The least kinetic energy at given moments

A state of a particle on the line has ⟨x⟩ = 0, ⟨x²⟩ = 55/108, ⟨x³⟩ = 0, ⟨x⁴⟩ = 91/144, ⟨x⁵⟩ = 0 and ⟨x⁶⟩ = 75/64. Bound the least possible value T of ‖∇ψ‖² for such a state, with ‖ψ‖ = 1.

Bounds are rounded outwards (lower ones down, upper ones up). Gaps and percentages come from the rounded numbers as printed.

Every real W(x) gives T ≥ ⟨W′ − W²⟩. For W = ΣaᵢWᵢ that is a·b − a·Ma, with bᵢ = ⟨Wᵢ′⟩ and Mᵢⱼ = ⟨WᵢWⱼ⟩, and it is largest at Ma = b/2.

Take W₁ = 1:
  b₁ = 0
  M₁₁ = 1
That gains nothing.

Add W₂ = x:
  b₂ = 1
  M₁₂ = ⟨x⟩ = 0
  M₂₂ = ⟨x²⟩ = 55/108
The best field is W = 54x/55, so T ≥ ((54/55)·1)/2 = 27/55 > 0.4909.

Add W₃ = x²:
  b₃ = ⟨2x⟩ = 0
  M₁₃ = ⟨x²⟩ = 55/108
  M₂₃ = ⟨x³⟩ = 0
  M₃₃ = ⟨x⁴⟩ = 91/144
That gains nothing, as the odd moments vanish.

Add W₄ = x³:
  b₄ = ⟨3x²⟩ = 55/36
  M₁₄ = ⟨x³⟩ = 0
  M₂₄ = ⟨x⁴⟩ = 91/144
  M₃₄ = ⟨x⁵⟩ = 0
  M₄₄ = ⟨x⁶⟩ = 75/64
The best field is W = 2272x³/6141 + 1070x/2047, so T ≥ ((1070/2047)·1 + (2272/6141)·(55/36))/2 = 30065/55269 > 0.5439.

The given moments are those of ψ = (1 + x²)φ with φ = e^(−x²), as follows from x being Gaussian with mean 0 and variance 1/4 under φ². In those averages
  norm = ⟨x⁴ + 2x² + 1⟩ = 3/16 + 1/2 + 1 = 27/16
  kinetic = ⟨4x⁶⟩ = 15/16
so T ≤ (15/16)/(27/16) = 5/9 < 0.5556.

So 0.5439 ≤ T ≤ 0.5556, a gap of 2.1% of the upper bound. The successive lower bounds 0.4909 and 0.5439 reach 88% and 97.9% of it.